How strongly can an electron–hole liquid bind?

Electrons of charge −1 and principal masses 1, 1 and 5 neutralize holes of charge 1 and principal masses 0.5, 0.5 and 1.5, in three dimensions, with Coulomb forces, in Hartree units. Both are fermions, whose numbers of flavours (spins and valleys, electrons first) are (2, 8), (4, 8), (6, 2), (8, 2) or (8, 4). We bound e, the least energy per hole over all numbers of particles.

The ratios of lower to upper bounds come from the printed numbers, and are rounded up.

Freeze one species, and let the other, with ν flavours and density ρ, move among them. By the Lieb–Thirring inequality its kinetic energy is at least K∫ρ^(5/3), with K = 0.3(6π²/(1.456ν))^(2/3)/m, where the geometric mean mass m is 1.71 for electrons and 0.7212 for holes. Each step is rounded to the safe side.

Baxter's inequality bounds the whole Coulomb energy by −pΣ1/Dᵢ, Dᵢ being a moving particle's distance to the nearest frozen one, and p = 3. Add and subtract μ for each moving particle. Minimizing over ρ, the well (p/r − μ)₊ around each frozen particle costs at most w/√μ, with w = (π²/2)(0.6/K)^(3/2)p³. So e ≥ −μ − w/√μ.

Flavours | (2, 8) | (4, 8) | (6, 2) | (8, 2) | (8, 4)
electrons move: K | 1.307 | 0.8234 | 0.6283 | 0.5187 | 0.5187
w | 41.45 | 82.88 | 124.4 | 165.8 | 165.8
best μ | 7.55 | 12.0 | 15.7 | 19.0 | 19.0
e ≥ | −22.7 | −36.0 | −47.1 | −57.1 | −57.1
holes move: K | 1.229 | 1.229 | 3.099 | 3.099 | 1.952
w | 45.45 | 45.45 | 11.36 | 11.36 | 22.71
best μ | 8.02 | 8.02 | 3.18 | 3.18 | 5.05
e ≥ | −24.1 | −24.1 | −9.56 | −9.56 | −15.2

Thomas–Fermi theory keeps the screening. By Teller's theorem its molecules lie above their separate atoms. For an atom of charge z, any screened potential zχ(br)/r with χ(0) = 1 gives E ≥ −1.6π(0.6/K)^(3/2)z^(5/2)I/√b − z²bJ/2, with I = ∫χ^(5/2)dy/√y and J = ∫χ′²dy. The best b turns that into −cz^(7/3)/K.

χ(y) | I, a Beta function | J | c ≤
(1 − y)⁶, cut at 1 | B(1/2, 16) = 0.4466 | 36/11 | 2.291
(1 − y)⁸, cut at 1 | B(1/2, 21) = 0.3891 | 64/15 | 2.283
(1 + y)^(−1/2) | B(1/2, 3/4) = 2.396 | 1/8 | 2.365
(1 + y)^(−5/2) | B(1/2, 23/4) = 0.7554 | 25/24 | 2.221

By the Lieb–Oxford inequality, exchange and correlation gain at most 1.64∫ρ^(4/3). A share x of the kinetic energy caps that at 1.64²/(4xK) for each moving particle. So e ≥ −a/(1 − x) − s/x, which at best is −(√a + √s)², with the atoms' a = 2.221/K and s = 0.6724/K. Finally, split H = (T₁ + θV) + (T₂ + (1 − θ)V) to use both kinetic energies. Bounds −A and −B go with the coupling's square, so e ≥ −θ²A − (1 − θ)²B, or −AB/(A + B) at best.

Flavours | (2, 8) | (4, 8) | (6, 2) | (8, 2) | (8, 4)
electrons move: a | 1.700 | 2.698 | 3.535 | 4.282 | 4.282
s | 0.5145 | 0.8167 | 1.071 | 1.297 | 1.297
e ≥ | −4.09 | −6.49 | −8.50 | −10.3 | −10.3
holes move: a | 1.808 | 1.808 | 0.7167 | 0.7167 | 1.138
s | 0.5472 | 0.5472 | 0.2170 | 0.2170 | 0.3445
e ≥ | −4.35 | −4.35 | −1.73 | −1.73 | −2.74
electrons' θ, by Teller | 0.52 | 0.40 | 0.17 | 0.14 | 0.21
e ≥, both, by Baxter | −11.7 | −14.5 | −7.95 | −8.19 | −12.1
e ≥, both, by Teller | −2.11 | −2.61 | −1.44 | −1.49 | −2.17

From above, distant excitons with a spherical 1s orbital and the direction-averaged reduced mass 45/103 give e ≤ −0.2184. Fermi seas at hole density n give tn^(2/3) − un^(1/3), or −u²/(4t) at best.

Flavours | (2, 8) | (4, 8) | (6, 2) | (8, 2) | (8, 4)
t, kinetic | 3.260 | 2.638 | 4.789 | 4.648 | 3.175
u, exchange | 1.152 | 1.008 | 1.204 | 1.159 | 1.011
e ≤, seas | −0.101 | −0.0962 | −0.0756 | −0.0722 | −0.0804
best lower/best upper | 9.67 | 12.0 | 6.60 | 6.83 | 9.94

So the matter is stable, and its binding is known to within a factor that runs from 6.60 to 12.0.